Casimir bounds for Ni₁₁ as a triangulated polyhedron with 11 vertices

All 11 sites are Ni²⁺ (s = 1). H = Σ J Sᵢ·Sⱼ over 27 bonds (model values, cm⁻¹):
J = 12 on the path 1–2–…–11, 1–3, 1–4, 2–4, 2–6, 2–7, 3–5, 3–6, 4–7, 5–7, 5–8, 5–11, 6–9, 6–11, 7–9, 8–10, 8–11, 9–11
Bound E₀, the lowest of its 177,147 energies, by splitting H into solvable pieces.

Bounds are rounded outwards (lower ones down, upper ones up). Gaps, the slack and its shares come from the printed numbers.

If H is a sum of pieces, E₀ is at least the sum of their lowest eigenvalues. S(A) sums the spins on the sites A, so S(A)² = Σ s(s+1) + 2Σ Sᵢ·Sⱼ. Two such spins of sizes a and b, coupled to c (written a ⊗ b → c), have S(A)·S(B) = [c(c+1) − a(a+1) − b(b+1)]/2. Images are under the 12 symmetries generated by (3 4)(6 7)(8 11), (2 3 4)(5 7 6)(8 9 11) and (1 10)(2 8)(3 11)(4 9)(5 6).

Minimizing each bond, E₀ ≥ −27×12×1×(1 + 1) = −648. That would need S₅·S(3,4,6,7,8,11) = −6×2 = −12, below its minimum −7.

A star is a site with some of its neighbours. A linear program shares the couplings among stars:
  6 S₅·S(3,4,6,7,8,11) ≥ −6×1×(6 + 1) = −42; likewise S₆·S(2,3,5,7,9,11) and S₇·S(2,4,5,6,8,9)
  6 S₂·S(1,3,4,6,7) ≥ −6×1×(5 + 1) = −36 [6 images]
  6 S₁·S(2,3,4) ≥ −6×1×(3 + 1) = −24; likewise S₁₀·S(8,9,11)
Pairs in several pieces get their full J: 2×6 = 12 on 1–2, 2–3, 2–6, 5–6 (and pairs equivalent by symmetry). So E₀ ≥ −3×42 − 6×36 − 2×24 = −390. No weights do better: ⟨Sᵢ·Sⱼ⟩ = −4/3 on 1–2, 2–3; −1 on 2–6; −1.5 on 5–6 (and images) obeys all such inequalities at this energy. But it makes S(1,2,3,4)² = 8 + 2×(−6×4/3) = −8, below its minimum 0.

Adding triangles and tetrahedra:
  6 S₅·S(3,4,8,11) ≥ −6×1×(4 + 1) = −30; likewise S₆·S(2,3,9,11) and S₇·S(2,4,8,9)
  6 S(1,2,3,4)² ≥ 0; likewise S(8,9,10,11)²
  3 S(2,6,7)² ≥ 0; likewise S(3,5,6)², S(4,5,7)², S(5,6,11)², S(5,7,8)² and S(6,7,9)²
Pairs in several pieces get their full J: 2×6 = 12 on 2–6, 5–6 (and pairs equivalent by symmetry). Subtract the squares' s(s+1) terms, 102×2 = 204. So E₀ ≥ −3×30 − 204 = −294. Bicliques such as S(2,5)·S(3,4,6,7) gain nothing.

S(A)², S(B)² and S(A)·S(B) commute, so mixed pieces are solvable too, bonded or not:
  6.15 S₅·S(3,4,6,7,8,11) + 0.8 S(3,4,6,7,8,11)² is least at 1 ⊗ 3 → 2: 6.15×(−4) + 0.8×12 = −15 [3 images]
  2.75 S₂·S(1,3,4,6,7) + 0.475 S(1,3,4,6,7)² is least at 1 ⊗ 2 → 1: 2.75×(−3) + 0.475×6 = −5.4 [6 images]
  −0.1 S(2,3)·S(5,8,9,11) + 0.05 S(2,3)² + 0.025 S(5,8,9,11)² is least at 2 ⊗ 4 → 6: −0.1×8 + 0.05×6 + 0.025×20 = 0 [12 images]
  −0.4 S(2,6)·S(8,9,10) + 0.075 S(2,6)² + 0.2 S(8,9,10)² is least at 0 ⊗ 0 → 0: −0.4×0 + 0.075×0 + 0.2×0 = 0 [12 images]
  −0.95 S₅·S(1,2,6,9) + 0.2 S(1,2,6,9)² is least at 1 ⊗ 2 → 3: −0.95×2 + 0.2×6 = −0.7 [12 images]
  4.95 S₁·S(2,3,4) + 1.325 S(2,3,4)² is least at 1 ⊗ 1 → 0: 4.95×(−2) + 1.325×2 = −7.25 [2 images]
  −0.4 S₂·S₅ ≥ −0.4×1×1 = −0.4; likewise S₃·S₇, S₄·S₆, S₅·S₉, S₆·S₈ and S₇·S₁₁
  −2.4 S₂·S₉ ≥ −2.4×1×1 = −2.4; likewise S₃·S₁₁ and S₄·S₈
Pairs in several pieces get their full J: 4.95 + 2.75 + 2×0.95 + 6×0.4 = 12 on 1–2; 2×0.95 + 2×0.4 − 2×0.4 − 2×0.95 = 0 on 1–5; 2×0.4 − 2×0.4 = 0 on 1–8; 2×2.75 + 2.65 + 1.6 + 0.95 + 2×0.4 + 2×0.1 + 6×0.05 = 12 on 2–3; 2×1.6 + 2×0.95 + 2×0.05 − 2×0.1 − 3×0.4 − 4×0.95 = 0 on 2–5; 6.15 + 2.75 + 1.6 + 0.95 + 2×0.4 + 0.15 + 2×0.05 − 0.1 − 0.4 = 12 on 2–6; 1.6 − 8×0.1 − 2×0.4 = 0 on 2–8; 2×1.6 + 4×0.4 − 8×0.1 − 4×0.4 − 2.4 = 0 on 2–9; 2×6.15 + 1.6 + 2×0.95 − 4×0.95 = 12 on 5–6 (and pairs equivalent by symmetry). Subtract the squares' s(s+1) terms, 57.6×2 = 115.2. So E₀ ≥ −3×15 − 6×5.4 − 12×0.7 − 2×7.25 − 6×0.4 − 3×2.4 − 115.2 = −225.1.

Any state's mean energy bounds E₀ from above. A collinear state with 2, 3, 5, 8, 9 down frustrates 1–4, 2–3, 3–5, 4–7, 5–8, 6–7, 6–11, 8–9, 10–11 and gives −18×12 + 9×12 = −108. In a coupled state Sᵢ acts as gᵢS(A) (projection theorem), with g = 1 at first. Joining A to B adds the energy K times the product S(A)·S(B), where K = Σ J gᵢgⱼ over the bonds between them:
  Align S(2,3) to 2: g = 1/2, inner bonds 12×1 = 12.
  Align S(4,6) to 2: g = 1/2.
  Align S(5,9) to 2: g = 1/2.
  Align S(8,11) to 2: g = 1/2, inner bonds 12×1 = 12.
  S₁ with S(2,3), 1 ⊗ 2 → 1: product (2 − 2 − 6)/2 = −3, K = 2×12×(1/2) = 12, energy −36; g scales by (2 − 3)/2 = −1/2 and 3/2.
  S(8,11) with S₁₀, 2 ⊗ 1 → 1: product (2 − 6 − 2)/2 = −3, K = 2×12×(1/2) = 12, energy −36; g scales by (6 − 3)/2 = 3/2 and −1/2.
  S(1,2,3) with S(4,6), 1 ⊗ 2 → 1: product (2 − 2 − 6)/2 = −3, K = 12×(−1/2)×(1/2) + 4×12×(1/2)×(3/4) = 15, energy −45; g scales by (2 − 3)/2 = −1/2 and 3/2.
  S(1,2,3,4,6) with S₇, 1 ⊗ 1 → 1: product (2 − 2 − 2)/2 = −1, K = 12×(−3/8) + 2×12×(3/4) = 13.5, energy −13.5; g scales by 1/2 and 1/2.
  S(1,2,3,4,6,7) with S(8,10,11), 1 ⊗ 1 → 2: product (6 − 2 − 2)/2 = 1, K = 12×(3/8)×(3/4) + 12×(1/2)×(3/4) = 7.875, energy 7.875; g scales by 1/2 and 1/2.
  S(1,2,3,4,6,7,8,10,11) with S(5,9), 2 ⊗ 2 → 0: product (0 − 6 − 6)/2 = −6, K = 12×(−3/32)×(1/2) + 3×12×(3/16)×(1/2) + 2×12×(1/4)×(1/2) + 4×12×(3/8)×(1/2) + 12×(−1/4)×(1/2) = 13.3125, energy −79.875.
So E₀ ≤ 2×12 − 2×36 − 45 − 13.5 + 7.875 − 79.875 = −178.5, with S = 0.

method | certified E₀ | relative gap to −196.29
27 bonds | ≥ −648.00 | 230%
+ 335 stars | ≥ −390.00 | 98.7%
+ 23 triangles and tetrahedra | ≥ −294.00 | 50%
+ 84 bicliques | ≥ −294.00 | 50%
56 pieces as above | ≥ −225.10 | 15%
best mixed pieces found on pairs, ≤ 6 connected sites, stars or bicliques (<0.1 s) | ≥ −223.80 | 14%
SDP, ⟨O†O⟩ ≥ 0 for O linear in the spins (10 moments, <0.1 s) | ≥ −281.93 | 44%
SDP, O quadratic (181 moments, 0.2 s) | ≥ −206.21 | 5.1%
collinear | ≤ −108.00 | 45%
coupled | ≤ −178.50 | 9.1%
matrix-product state (51 multiplets kept, S = 0, 1 s) | ≤ −196.29 | 0

Uncertified ⟨Sᵢ·Sⱼ⟩, averaged over images, in the matrix-product state (coupled state in brackets): −0.808 (−0.750) on 1–2, −0.220 (−0.417) on 2–3, −0.758 (−0.484) on 2–6, −0.365 (−0.688) on 5–6. The last split's slack, −196.29 + 225.1 = 28.81, divides among its pieces by how far their means in that state (from unrounded correlations) exceed their minima:
piece | mean | minimum | share with images
−0.95 S₅·S(1,2,6,9) + 0.2 S(1,2,6,9)² | −0.05 | −0.7 | 27%
−0.4 S(2,6)·S(8,9,10) + 0.075 S(2,6)² + 0.2 S(8,9,10)² | 0.48 | 0 | 20%
2.75 S₂·S(1,3,4,6,7) + 0.475 S(1,3,4,6,7)² | −4.71 | −5.4 | 14%
6.15 S₅·S(3,4,6,7,8,11) + 0.8 S(3,4,6,7,8,11)² | −13.86 | −15 | 12%
4.95 S₁·S(2,3,4) + 1.325 S(2,3,4)² | −5.8 | −7.25 | 10%
−0.1 S(2,3)·S(5,8,9,11) + 0.05 S(2,3)² + 0.025 S(5,8,9,11)² | 0.19 | 0 | 8%
−2.4 S₂·S₉ | −1.93 | −2.4 | 5%
−0.4 S₂·S₅ | −0.22 | −0.4 | 4%